Weighted Anderson clusters for the spin-(1, ½, ½) Heisenberg period-three chain

Each cell n ∈ ℤ has spins aₙ, bₙ and cₙ of lengths 1, ½ and ½ (ħ = 1), and

H = Σₙ [aₙ·bₙ + 0.75 bₙ·cₙ + 2 cₙ·aₙ₊₁].

Bound the ground-state energy per cell, e, by sharing each coupling among its copies in a finite cluster, equally and then optimally.

Gaps and percentage ranges come from the printed, rounded bounds, and the ranges are rounded outwards (lower ends down, upper ends up).

If the translates of K add up to H, then e is at least K's lowest level. All bounds are verified and rounded outwards. On the consecutive sites b₁, c₁, a₂, b₂ (written b₁…b₂), equal shares give

K = a₂·b₂ + (3/4) b₁·c₁ + 2 c₁·a₂.

For total spin ½, with b₁ + c₁ and b₁ + c₁ + a₂ of lengths (1, 0), (0, 1) or (1, 1), the matrix is [[−29/16, 0, √2/2], [0, −25/16, √2], [√2/2, √2, −21/16]]. The sectors of K begin at −3.055 for total spin ½ (3 multiplets), −1.831 for 3/2 (3) and 1.6875 for 5/2 (1). So e ≥ −3.055.

On b₁…c₂, equal shares give

K = a₂·b₂ + (3/8) (b₁·c₁ + b₂·c₂) + 2 c₁·a₂.

The sectors of K begin at −3.013 for total spin 0 (3 multiplets), −3.0444 for 1 (6), −1.709 for 2 (4) and 1.6875 for 3 (1). So e ≥ −3.045.

The lowest multiplet has ⟨b₁·c₁⟩ = −0.09 and ⟨b₂·c₂⟩ = −0.16. To first order, moving part of a positive coupling to a copy with a higher mean raises the level. Optimizing and rounding gives

K = a₂·b₂ + 0.5 b₁·c₁ + 0.25 b₂·c₂ + 2 c₁·a₂.

The sectors of K begin at −3.014 for total spin 0, −3.04014 for 1, −1.747 for 2 and 1.6875 for 3. So e ≥ −3.0402.

Matrix-product states of bond dimension χ give e ≤ −3.009 (χ = 2), −3.0300 (χ = 4) and −3.03153 (χ = 8 to 48). For 10 of the 23 clusters tried, picked by their results, the table has the lower bound with equal shares, that level's total spin, and the bound with optimized shares. A gap is the distance to −3.03153 as a fraction of |e| ≈ 3.03153.

cluster | spins | states | equal shares | total spin | gap | optimized | gap | time
b₁…b₂ | 4 | 24 | −3.055 | ½ | 0.77% | −3.055 | 0.77% | 0.01 s
a₁…b₂ | 5 | 72 | −3.043 | ½ | 0.38% | −3.0402 | 0.29% | 0.01 s
b₁…a₃ | 6 | 144 | −3.047 | 0 | 0.51% | −3.0402 | 0.29% | 0.02 s
b₁…b₃ | 7 | 288 | −3.044 | ½ | 0.41% | −3.0330 | 0.048% | 0.04 s
a₁…b₃ | 8 | 864 | −3.0377 | ½ | 0.20% | −3.03238 | 0.028% | 0.09 s
b₁…a₄ | 9 | 1728 | −3.0356 | 1 | 0.13% | −3.03191 | 0.013% | 0.1 s
b₁…b₄ | 10 | 3456 | −3.0395 | ½ | 0.26% | −3.03176 | 0.0076% | 0.3 s
c₁…c₄ | 10 | 3456 | −3.057 | ½ | 0.84% | −3.03207 | 0.018% | 0.2 s
a₁…a₄ | 10 | 5184 | −3.0331 | 0 | 0.052% | −3.03191 | 0.013% | 0.3 s
c₁…a₅ | 11 | 10368 | −3.0386 | ½ | 0.23% | −3.03173 | 0.0066% | 0.5 s

So −3.03173 ≤ e ≤ −3.03153. The lower bound comes from the row c₁…a₅, by a separate certificate that is not printed. Optimized, a₁…b₃ already beats the −3.0331 of ten spins with equal shares. On b₁…a₄ optimizing gains 0.00369. With the rest kept equal, reweighting aₙ·bₙ alone recovers 1% of the unrounded gain; bₙ·cₙ alone, 90%; cₙ·aₙ₊₁ alone, 73% (separate gains need not add up).

On c₁…a₅, the rounded shares below, listed from left to right, prove e ≥ −3.03193. This cluster's −3.03173 in the table above uses the shares before rounding. At the optimum, some state of the lowest level gives all copies of a term one mean. The means are uncertified.

term | copies' means at equal shares | new shares | common mean at the optimum | trial state
aₙ·bₙ | −0.98, −0.98, −0.98 | 0.02, 0.48, 0.5 | −0.986 | −0.986
bₙ·cₙ | −0.11, −0.11, −0.11 | 0.14, 0.37, 0.24 | −0.088 | −0.088
cₙ·aₙ₊₁ | −1.00, −0.98, −0.98, −0.99 | 0, 0.54, 1.02, 0.44 | −0.990 | −0.990

The classical energy is −1.6875, so fluctuations deepen it by 79.6 to 79.7%. Linear spin-wave theory gives −2.7667, above [−3.03173, −3.03153].

With coupling J on cₙ·aₙ₊₁, the cluster b₁…c₂ has these rounded best shares. The upper bounds use χ ≤ 16.

J | equal-share bound | shares of bₙ·cₙ | e ≥ | e ≤
0.5 | −1.595 | 0.25, 0.5 | −1.585 | −1.568
1 | −2.061 | 0.375, 0.375 | −2.061 | −2.048
3 | −4.040 | 0.6, 0.15 | −4.0314 | −4.0240
4 | −5.037 | 0.6, 0.15 | −5.0262 | −5.0198